Band bottom of a tetragonal array of antidots with space group P4/mcc

A particle in the infinite continuum has H = −∇²/(4π²) + V. The cell is spanned by perpendicular vectors of lengths 1, 1 and 1.5. With centres in fractional coordinates, V = 0.8 in balls of radius 0.15 centred at (1/4, 0.3, 0), (1/4, 0.7, 1/2), (0.3, 1/4, 1/2), (0.3, 3/4, 0), (0.7, 1/4, 0), (0.7, 3/4, 1/2), (3/4, 0.3, 1/2) and (3/4, 0.7, 0); and V = 0 elsewhere. Bound its least energy E₀.

Bounds are rounded outwards (lower ones down, upper ones up), and each term in a sum's upper bound is rounded up. Percentage widths come from the printed numbers.

The balls fill f = 8×(4π/3)×0.15³/1.5 ≈ 0.0753982 of the cell. So ⟨V⟩ ≈ 0.0603186, its variance is σ² ≈ 0.0446165, and 0 ≤ E₀ ≤ 0.06032. Wave vectors are listed in the reciprocal basis, so exp(2πi G·r) is periodic for integers G = (h, j, l), and |G|² = h² + j² + (4/9)l². The ground state is periodic, and every wave but the constant has kinetic energy t = |G|² ≥ 4/9. Temple's bound is ⟨V⟩ − σ²/(4/9 − ⟨V⟩) ≥ −0.056, no better than min V. Capping all those t at 4/9 lowers H to 4/9 + V minus 4/9 times the projector on the constant. So E is a lower bound if 4/9 + V − E is positive, with harmonic mean at least 4/9. At E = 0.02192 that mean is 1/(0.0753982/(4/9 + 0.77808) + 0.9246018/(4/9 − 0.02192)) ≈ 0.444453.

The Fourier coefficients are V(G) = V f F S, where F = 3(sin x − x cos x)/x³ at x = 2π|G| × radius, and S is the mean of exp(−2πi G·r) over the centres. Let w sum |V(G)|² over a set of equivalent G, so that by Parseval the w total σ². Among the first shells, it vanishes for (0, 0, 1), (1, 0, 1), (1, 1, 0), (1, 1, 1) and (1, 1, 2). Off the constant, H ≥ t, so by the Schur complement any E below 4/9 with Σ w/(t − E) ≤ ⟨V⟩ − E is a lower bound. Try E = 0.04704, with F and w calculated from unrounded values:

G | count | t | x | F | S | w | w/(t − 0.04704) ≤
(1, 0, 0) | 4 | 1 | 0.94 | 0.914 | −0.155 | 0.000290 | 0.000305
(0, 0, 2) | 2 | 16/9 | 1.26 | 0.851 | 1 | 0.0052665 | 0.003043
(1, 0, 2) | 8 | 25/9 | 1.57 | 0.774 | −0.155 | 0.000416 | 0.000153

The remaining 0.038644, or 87% of σ², has t ≥ 4 and adds at most 0.009776. The total, 0.013277, is under ⟨V⟩ − E ≥ 0.013278, so E₀ ≥ 0.04704, which beats 0.02192.

Now keep all waves below t = Λ, and write [g] for a function's matrix in them. Schur's bound subtracts ([V²] − [V]²)/(Λ − E) from [V]. Capping the kinetic energy at Λ replaces [V] by [1/(Λ + V − E)]⁻¹ − Λ + E, since a positive g is at least [1/g]⁻¹. Either way, E is a lower bound if t plus that matrix has no eigenvalue below E.

waves | Λ | Ritz (upper) | Schur | capped | width/(⟨V⟩ − E₀) | time
1 | 4/9 | 0.061 | −0.034 | 0.021 | 567% | 2 ms
17 | 2 | 0.058 | 0.038 | 0.043 | 213% | 3 ms
45 | 4 | 0.0571 | 0.0481 | 0.0494 | 109% | 5 ms
145 | 76/9 | 0.0539 | 0.0520 | 0.0521 | 26% | 24 ms
375 | 16 | 0.05331 | 0.05272 | 0.05274 | 8.1% | 0.2 s
1009 | 265/9 | 0.05326 | 0.05297 | 0.05297 | 4.1% | 2.4 s

So 0.05297 ≤ E₀ ≤ 0.05326. The table's percentages take ⟨V⟩ − E₀ as 0.0070586. From 145 waves on, the width falls about as Λ^−1.5. The Ritz state has kinetic energy 0.0063, and 5.9% of its weight in the balls, which fill 7.5%.

Second-order perturbation theory has Σw/t ≈ 0.000290 + 0.002962 + 0.000150, plus at most 0.009661. Its energy, in [0.04725, 0.05692], isn't placed on either side of E₀ by these bounds.

At other strengths:

V scaled by | ⟨V⟩ | capped, one wave | E₀ from 375 waves
−1 | −0.06032 | −0.41947 | [−0.07003, −0.06916]
0.25 | 0.01508 | 0.01057 | [0.014562, 0.014604]
1 | 0.06032 | 0.02192 | [0.05274, 0.05331]
4 | 0.24127 | 0.02966 | [0.1515, 0.1571]